Boundary terms in a cluster bound for the Kondo–Hubbard model on the sawtooth chain at n = 2/3

Spin-½ electrons move on an infinite one-dimensional lattice with sites A and B in each cell. Each site i also has a localized spin ½, labelled i′. Each cell's bonds, with the far end's cell offset in brackets, are of two types:
  α (base): A–A(1), with t = 1
  β (teeth): A–B, B–A(1), with t = 0.7
Coordination numbers are 4 for A, and 2 for B.

  H = −Σ_bonds t T_ij + Σ_sites [U d_i + J_K S_i·S_i′],

with T_ij = Σ_σ (c†_iσ c_jσ + h.c.), n_i = n_i↑ + n_i↓, d_i = n_i↑ n_i↓ and S_i the spin at i. Here U = 16 and J_K = −8. There are n = 2/3 electrons per site, or 4/3 per cell, and e is the ground-state energy per site.

Take the cluster A0 B0 A1 B1, with sites numbered 1 to 4 in that order. Sites are named by position, so B1 is site B of cell 1. Which equalities between the means of equivalent operators raise its lower bound on e most, starting from equal weights?

Bounds are rounded outwards (lower ones down, upper ones up). Gaps and percentages come from the printed numbers.

Averaging a ground state over the lattice's symmetries keeps its energy and gives equivalent terms equal means. So if a cluster operator h has the same total coefficient, for each type of term, as one cell of H − μ Σ n_i, then 2e − (4/3)μ = ⟨h⟩, which is at least the lowest level λ of h over all sectors of particle number and Sᶻ. Each bound has its own best μ, and a cluster's means refer to a mixture of the lowest states of h with the right density. The cluster has the bonds α 13, β 12 23 34. Equal weights give
  h = −T_13 − (7/15)(T_12 + T_23 + T_34) − 4(S_1·S_1′ + S_2·S_2′ + S_3·S_3′ + S_4·S_4′) + 8(d_1 + d_2 + d_3 + d_4) − μ[0.5(n_1 + n_2 + n_3 + n_4)],
and e ≥ −2.0590 at μ ≈ −1.73. The largest sector has 346 states. Some of the means that should agree are (uncertified)
  S_2·S_2′ 0.176, S_4·S_4′ 0.202;
  T_12 0.610, T_23 0.577, T_34 0.458;
  n_1 0.587, n_3 0.556;
  n_2 0.714, n_4 0.811.

Upper bounds come from trial states. Uncorrelated sites, filled at random so as to minimize just the on-site terms, have energy −4/3. A Fermi sea among frozen local spins in a tripled cell (a net spin of 0.50 per site, densities that differ by up to 0.28 on equivalent sites) gives e ≤ −1.8022. Matrix-product states of bond dimension 16, 40 and 100 give e ≤ −1.8626, −1.8653 and −1.8660. A gap is the distance from a lower bound to −1.8660, relative to the energy −4/3 + 1.8660 ≈ 0.5327 gained over the uncorrelated sites.

If operators F and G are equivalent in the lattice, a multiple of F − G may be added to h, and the best one forces ⟨F⟩ = ⟨G⟩. We write X_ij = Σ_σ (c†_iσ c_jσ + h.c.) n_i,−σ, Y_ij = Σ_σ (c†_iσ c_jσ + h.c.)(n_i,−σ − n_j,−σ)² and S_ij = ½ c†_i σ c_j + h.c. (σ being the Pauli matrices). For the five types of operator whose means disagree most, among simple ones on up to three orbitals, imposing just the most violated relation gives
  S_3′·S_4′ − S_2′·S_3′, with mean 0.371: e ≥ −2.0555;
  n_4 S_3′·S_4′ − n_2 S_1′·S_2′, with mean 0.330: e ≥ −2.0561;
  n_2 S_3′·S_4′ − n_4 S_2′·S_3′, with mean 0.323: e ≥ −2.0549;
  S_3′·S_4 − S_1′·S_2, with mean 0.313: e ≥ −2.0561;
  n_2 S_3′·S_4 − n_4 S_2·S_3′, with mean 0.265: e ≥ −2.0551.
Each step below makes such trials and keeps the best, reoptimizing all coefficients. An arrow is a translation, and ~ another symmetry.
step | F | G | their sites | ⟨F⟩, ⟨G⟩ before | both after | lower bound | its rise as a share of the starting gap
1 | n_2 S_3′·S_4′ | n_4 S_2′·S_3′ | B0 A1 B1 ~ B1 B0 A1 | 0.109, −0.214 | −0.202 | −2.0549 | 2.1%
2 | n_4 T_23 | n_2 T_34 | B1 B0 A1 ~ B0 A1 B1 | 0.493, 0.277 | 0.383 | −2.0470 | 4.1%
3 | T_12 | T_23 | A0 B0 ~ B0 A1 | 0.567, 0.483 | 0.513 | −2.0443 | 1.4%
4 | S_3·S_4 | S_1·S_2 | A1 B1 → A0 B0 | −0.112, −0.164 | −0.136 | −2.0419 | 1.2%
5 | X_31 | X_13 | A1 A0 ~ A0 A1 | 0.081, 0.050 | 0.066 | −2.0382 | 1.9%
6 | n_3 S_1·S_3′ | n_1 S_1′·S_3 | A1 A0 ~ A0 A1 | −0.021, −0.044 | −0.033 | −2.0354 | 1.5%
7 | n_4 S_2′·S_4′ | n_2 S_2′·S_4′ | B1 B0 ~ B0 B1 | 0.085, 0.045 | 0.067 | −2.0347 | 0.4%
8 | S_1′·S_23 | S_3′·S_12 | A0 B0 A1 ~ A1 A0 B0 | −0.100, −0.124 | −0.113 | −2.0337 | 0.5%
9 | Y_12 | Y_34 | A0 B0 → A1 B1 | 0.141, 0.123 | 0.133 | −2.0333 | 0.2%
10 | n_4 | n_2 | B1 → B0 | 0.786, 0.762 | 0.774 | −2.0327 | 0.3%
11 | S_2′·S_3′ | S_3′·S_4′ | B0 A1 ~ A1 B1 | −0.245, −0.272 | −0.259 | −2.0325 | 0.1%
12 | S_3·S_4′ | S_1·S_2′ | A1 B1 → A0 B0 | −0.114, −0.137 | −0.119 | −2.0322 | 0.2%

At step 5 the largest mismatch, 0.038 between n_3 and n_1, would have gained 0.0006, against 0.0037 for the one kept. Steps 1, 2, 4, 5, 6, 7, 8, 9, 11 and 12 bring in operators that h did not contain. Rounded to three decimals, the final certificate, at μ = −1.66, adds to h
  0.081(n_2 S_3′·S_4′ − n_4 S_2′·S_3′) + 0.125(n_4 T_23 − n_2 T_34) + 0.225(T_12 − T_23) + 0.15(S_3·S_4 − S_1·S_2) + 0.686(X_31 − X_13) + 0.705(n_3 S_1·S_3′ − n_1 S_1′·S_3) + 0.079(n_4 S_2′·S_4′ − n_2 S_2′·S_4′) + 0.22(S_1′·S_23 − S_3′·S_12) + 0.128(Y_12 − Y_34) + 0.054(n_4 − n_2) + 0.061(S_2′·S_3′ − S_3′·S_4′) + 0.056(S_3·S_4′ − S_1·S_2′).
With 0, 1, 2, … electrons the lowest levels are about −0.05, −1.58, −1.851, −1.851, −1.42, 7.40, 17.28, 27.41, 38.55. The proved minimum gives e ≥ [−1.8512 − 1.66 × 4/3]/2 ≥ −2.0323. A separate certificate, not shown, has less rounded coefficients, and its own minimum over all particle numbers gives −2.0322.

Optimizing the weights of H's terms imposes 8 relations and gives −2.0464. Whole families (on any orbitals, primed or not), with P_ij = c†_i↑ c†_i↓ c_j↓ c_j↑ + h.c. and R_kij = c†_k↑ c†_k↓ (c_i↓ c_j↑ + c_j↓ c_i↑) + h.c., add to that:
family | more relations | lower bound | share of that gap closed
+ n_k S_i·S_j | 28 | −2.0308 | 8.6%
+ S_i·S_j | 10 | −2.0323 | 7.8%
+ X_ij | 6 | −2.0349 | 6.4%
+ Y_ij | 2 | −2.0360 | 5.8%
+ S_k·S_ij | 10 | −2.0366 | 5.4%
+ d_k S_i·S_j | 28 | −2.0382 | 4.5%
+ n_i d_j | 6 | −2.0426 | 2.1%
+ P_ij | 2 | −2.0445 | 1.1%
+ n_k T_ij | 2 | −2.0449 | 0.8%
+ d_k T_ij | 2 | −2.0455 | 0.5%
+ n_i n_j | 2 | −2.0458 | 0.3%
+ R_kij | 2 | −2.0458 | 0.3%
+ the families on up to two orbitals together | 30 | −2.0309 | 8.6%
+ the families on up to three orbitals together | 102 | −2.0273 | 11%
The first eight families' largest mismatches at the optimized weights are n_4 S_3′·S_4′ 0.088 against n_2 S_1′·S_2′ −0.289; S_3′·S_4′ 0.129 against S_1′·S_2′ −0.314; X_12 0.096 against X_34 0.040; Y_12 0.147 against Y_34 0.068; S_3′·S_34 0.099 against S_1′·S_12 0.033; d_3 S_3′·S_4′ 0.001 against d_1 S_1′·S_2′ −0.002; n_4 d_3 0.002 against n_2 d_1 0.0003; P_12 0.005 against P_34 0.003.
The family d_i d_j, with two relations, gains next to nothing alone and has no row. The last row took 62 s from a warm start, and the twelve chosen relations reach 85% of its gain over their starting point.

The gap 0.1613 of the best bound splits among the terms of H by the difference of their uncertified means:
term | coefficient per site | mean in the bound | in the best trial state | part of the gap
S_i·S_i′ on A | −4 | 0.13202 | 0.13846 | −0.026
d_i on A | 8 | 0.00515 | 0.00312 | −0.016
S_i·S_i′ on B | −4 | 0.19268 | 0.18897 | 0.015
d_i on B | 8 | 0.00179 | 0.00126 | −0.004
T_ij on α bonds | −0.5 | 0.92076 | 0.53040 | 0.195
T_ij on β bonds | −0.7 | 0.46220 | 0.46589 | −0.003

Result: −2.0273 ≤ e ≤ −1.8660, a gap of 30%. The lower bound comes from adding the families on up to three orbitals together, by a separate certificate that is not shown. The best mean-field energy found, −1.8022, is too high by 0.0638 to 0.2251.